Thermal magnetization of the spin-½ transverse-field Ising antiferromagnet on the dual bow-tie lattice with two types of bond at T = 8

The infinite dual bow-tie lattice has sites A, B and C in each cell (x,y). With a bare letter meaning cell 0, the bonds of type 1 are the translates of A–B, A–B(1,0), B–C and B–C(−1,0); those of type 2 are the translates of A–C(0,−1). Each site has Pauli matrices X, Y, Z, and H is the sum of XᵢXⱼ over bonds of type 1, (1/2) XᵢXⱼ over bonds of type 2 and −Zᵢ over sites. Bound ⟨Z₁⟩, where spin 1 is on A, in any equilibrium state at temperature T = 8 that has all of H's symmetries.

Bounds are rounded outwards (lower ones down, upper ones up), and the gaps between them come from the printed numbers.

In equilibrium no local operator a can lower the free energy, which gives the energy–entropy balance ⟨a†[H,a]⟩/T ≥ ⟨a†a⟩ ln(⟨a†a⟩/⟨aa†⟩). The right side is convex, and so at least its tangent (1 + t)⟨a†a⟩ − c⟨aa†⟩ whenever c ≥ eᵗ.

Number the nearby sites 2 = B, 3 = B(1,0), 4 = C(0,−1), 5 = A(−1,0), 6 = C, 7 = C(−1,0). Then [H, X₁] = −2iY₁ and [H, Z₁] = −2iY₁X₂ − 2iY₁X₃ − iY₁X₄, and so on. Symmetry, with complex conjugation, reduces the averages needed below to m₁ = ⟨Z₁⟩, m₂ = ⟨X₁X₂⟩ and m₃ = ⟨X₁X₄⟩. Each inequality is scaled to whole numbers.

For a lower bound:
a = X₁ has ⟨a†a⟩ = 1, ⟨aa†⟩ = 1 and ⟨a†[H,a]⟩ = 2m₁, and with t = 0, c = 1 gives m₁ ≥ 0.
So m₁ ≥ 0.

For an upper bound:
a = X₁ − iY₁ has ⟨a†a⟩ = 2 + 2m₁, ⟨aa†⟩ = 2 − 2m₁ and ⟨a†[H,a]⟩ = 4 + 4m₁ − 4m₂ − m₃, and with t = 1/2, c = 5/3 gives 20 − 140m₁ − 12m₂ − 3m₃ ≥ 0.
As no m exceeds 1 in size, m₁ ≤ 1/4.

Imposing this for every a on k connected sites, at 12 equally spaced t up to ±0.55, with stationarity and positive density matrices on k + 1 sites, is a semidefinite program. Gaps are relative to the last interval's midpoint, 0.123.
k | shapes of k sites | unknown averages | m₁ ≥ | m₁ ≤ | gap | time
1 | 2 | 8 | 0.072 | 0.194 | 99.2% | 0.3 s
2 | 2 | 50 | 0.104 | 0.142 | 31% | 0.3 s
3 | 5 | 340 | 0.112 | 0.133 | 17% | 9 s

At k = 3, the range is [−0.971, 0.971] without the balance inequalities, [0.112, 0.176] with only the negative t, [0.097, 0.133] with only the positive t, and [0.112, 0.134] with four t up to ±0.45. Leaving out stationarity gives [0.109, 0.137]. At other temperatures, with the t spaced to suit, it is [0.030, 0.032] at T = 32, [0.059, 0.065] at T = 16, [0.194, 0.270] at T = 4 and [0.282, 0.491] at T = 2.